Slowest relaxation of a stirred mixture of 4 species

N particles react by
A + C ⇌ A + D, k = 9 forward, 6 back
A + C ⇌ 2B, k = 6 forward, 3 back
A + D ⇌ 2B, k = 8 forward, 6 back
B + C ⇌ B + D, k = 9 forward, 6 back
2C ⇌ C + D, k = 3 forward, 2 back
2C ⇌ 2D, k = 27 forward, 12 back
C + D ⇌ 2D, k = 6 forward, 4 back
at rates k·nn′/N, or k·n(n − 1)/N for like reactants. Bound the master equation's least nonzero decay rate Δ, over all compositions, as N → ∞.

All bounds are rounded outwards (lower ones down, upper ones up). The percentage width comes from the printed bounds.

Write dp/dt = −Hp/N. Detailed balance holds at A:B:C:D = 1:2:2:3, so H is similar to a sum of positive terms hᵢⱼ, one for each pair of particles. It conserves n(B) + 2n(C) + 2n(D). Two particles: H = [[15,−6,−6], [−9,14,−12], [−6,−8,18]] on AC,AD,BB; H = [[9,−6], [−9,6]] on BC,BD; H = [[60,−2,−24], [−6,8,−8], [−54,−6,32]] on CC,CD,DD; and H = 0 on any other pair. So a pair term has norm at most 84.642.

Upper bounds. The fractions obey a′ = −6ac − 8ad + 9b², b′ = 12ac + 16ad − 18b², c′ = −15ac + 6ad + 3b² − 9bc + 6bd − 57c² − 4cd + 28d², d′ = 9ac − 14ad + 6b² + 9bc − 6bd + 57c² + 4cd − 28d². Near an equilibrium, linear observables are eigenfunctions up to an error of order 1/√N, so each nonzero eigenvalue x of the linearized dynamics is at least Δ. Among the species present, its matrix is minus the Jacobian. For absent species it is instead minus the rate matrix of one such particle in that background, which counts as lost when a reaction leaves two of them. A search for equilibria with low x gave these examples. By composition A:B:C:D,
1:0:0:0 has [[0,0,0,0], [0,0,0,0], [0,0,15,−6], [0,0,−9,14]], x²(x² − 29x + 156) = 0, so Δ ≤ (29 − √217)/2 ≤ 7.13455.
0:0:2:3 has [[36,0,0,0], [0,0,0,0], [0,0,240,−160], [0,0,−240,160]]/5, x²(5x − 36)(x − 80) = 0, so Δ ≤ 36/5.
1:12:72:108 has [[1296,−216,6,8], [−2592,432,−12,−16], [432,−72,8763,−5838], [864,−144,−8757,5846]]/193, x²(37249x² − 3153041x + 25336812) = 0, so Δ ≤ 8.991.
1:2:2:3 has [[36,−36,6,8], [−72,72,−12,−16], [12,−12,273,−178], [24,−24,−267,186]]/8, x²(8x² − 567x + 6504) = 0, so Δ ≤ 14.40.
1:4:8:12 has [[144,−72,6,8], [−288,144,−12,−16], [48,−24,1011,−670], [96,−48,−1005,678]]/25, x²(625x² − 49425x + 496428) = 0, so Δ ≤ 11.81.

Lower bounds. H² sums products of pair terms that coincide (≥ 0), share one particle (T) or are disjoint (R ≥ 0). If T + tR ≥ κH for n particles and some fixed t, averaging over the n-subsets of N particles gives T + tR(n − 3)/(N − 3) ≥ κH(N − 2)/(n − 2). For large N the left side is at most H², so Δ ≥ κ/(n − 2). For n = 3, κ is the least generalized eigenvalue away from the zero mode. On the classes of connected states on which H acts:
AAC,AAD,ABB: H = [[30,−12,−6], [−18,28,−12], [−12,−16,18]], T = [[558,−348,−18], [−522,500,−114], [−36,−152,132]], κ² − 29κ + 156 = 0, κ = (29 − √217)/2
ABC,ABD,BBB: H = [[24,−12,−18], [−18,20,−36], [−6,−8,54]], T = [[450,−168,−594], [−252,468,−1350], [−198,−300,1944]], 11κ² − 591κ + 7011 = 0, κ = 17.683
ACC,ACD,ADD,BBC,BBD: H = [[90,−8,−24,−6,0], [−24,37,−20,−12,−6], [−54,−15,60,0,−12], [−12,−8,0,36,−12], [0,−6,−16,−18,30]], T = [[4122,−490,−1248,−534,408], [−1470,1208,−840,−294,108], [−2808,−630,2328,720,−660], [−1068,−196,640,954,−564], [1224,108,−880,−846,708]], κ = 6.8899
BCC,BCD,BDD: H = [[78,−8,−24], [−24,23,−20], [−54,−15,44]], T = [[2394,−366,−576], [−1098,672,−408], [−1296,−306,984]], 89κ² − 4995κ + 67050 = 0, κ = 22.223
CCC,CCD,CDD,DDD: H = [[180,−4,−24,0], [−18,76,−12,−72], [−162,−18,48,−24], [0,−54,−12,96]], T = [[21636,−608,−3232,864], [−2736,4796,−32,−5520], [−21816,−48,4080,−1632], [2916,−4140,−816,6288]], 3κ³ − 665κ² + 42600κ − 767000 = 0, κ = 30.616
So Δ ≥ 6.88.
For n = 4, t = 1, κ is the least generalized eigenvalue away from the zero mode. On the worst classes of connected states on which H acts:
AAAC,AAAD,AABB: H = [[45,−18,−6], [−27,42,−12], [−18,−24,18]], T + R = [[1674,−1044,−36], [−1566,1500,−228], [−108,−456,264]], κ² − 58κ + 624 = 0, κ = 29 − √217
AABC,AABD,ABBB: H = [[39,−18,−18], [−27,34,−36], [−12,−16,54]], T + R = [[1458,−684,−648], [−1026,1436,−1692], [−432,−752,2340]], 35κ² − 2860κ + 57996 = 0, κ = 37.35
AACC,AACD,AADD,ABBC,ABBD,BBBB: H = [[120,−14,−24,−6,0,0], [−42,66,−32,−12,−6,0], [−54,−24,88,0,−12,0], [−24,−16,0,51,−18,−36], [0,−12,−32,−27,44,−72], [0,0,0,−6,−8,108]], T + R = [[10260,−1688,−2352,−732,480,216], [−5064,4530,−3048,−660,66,864], [−5292,−2286,6440,936,−1110,864], [−2928,−880,1664,2598,−1020,−3672], [2880,132,−2960,−1530,2472,−7992], [144,192,256,−612,−888,9720]], κ = 19.41
ACCC,ACCD,ACDD,ADDD,BBCC,BBCD,BBDD: H = [[225,−10,−24,0,−6,0,0], [−45,120,−24,−72,−12,−6,0], [−162,−36,91,−42,0,−12,−6], [0,−54,−21,138,0,0,−12], [−18,−8,0,0,114,−14,−24], [0,−12,−16,0,−42,56,−32], [0,0,−6,−24,−54,−24,74]], T + R = [[39402,−2428,−5152,1728,−1788,432,288], [−10926,13638,−1964,−10992,−1956,−474,1488], [−34776,−2946,10520,−5976,2232,−1074,24], [5832,−8244,−2988,15960,1296,864,−2088], [−5364,−1304,992,1152,9180,−1584,−1872], [3888,−948,−1432,2304,−4752,3726,−2520], [1944,2232,24,−4176,−4212,−1890,4680]], κ = 14.20
So Δ ≥ 7.10.

Lower bounds on Δ as n grows. Knabe's version uses only the n-particle gap ε and the pair term's norm, and the other columns are κ/(n − 2):
n | largest matrix | gap ε of H ≥ | Knabe (ε − 84.642)/(n − 2) | t = 0 | t = 1 | t = 100 | seconds
3 | 5 | 31.67 | none | 6.88 | 6.88 | 6.88 | 0.05
4 | 7 | 39 | none | 7.063 | 7.101 | 7.114 | 0.07
5 | 9 | 46.19 | none | 7.116 | 7.13453 | 7.13453 | 0.08
7 | 15 | 60.5 | none | 7.13453 | 7.13453 | 7.13453 | 0.1
10 | 26 | 81.93 | none | 7.13453 | 7.13453 | 7.13453 | 0.2
15 | 51 | 117.6 | 2.53 | 7.13453 | 7.13453 | 7.13453 | 0.4
25 | 126 | 188.9 | 4.53 | 7.13453 | 7.13453 | 7.13453 | 2

So 7.13453 ≤ Δ ≤ 7.13455, a width of under 0.001% of the upper bound. A worst state (uncertified) at n = 25, t = 100 has mean composition 95:1:2:2%, against 100:0:0:0% for the best equilibrium above.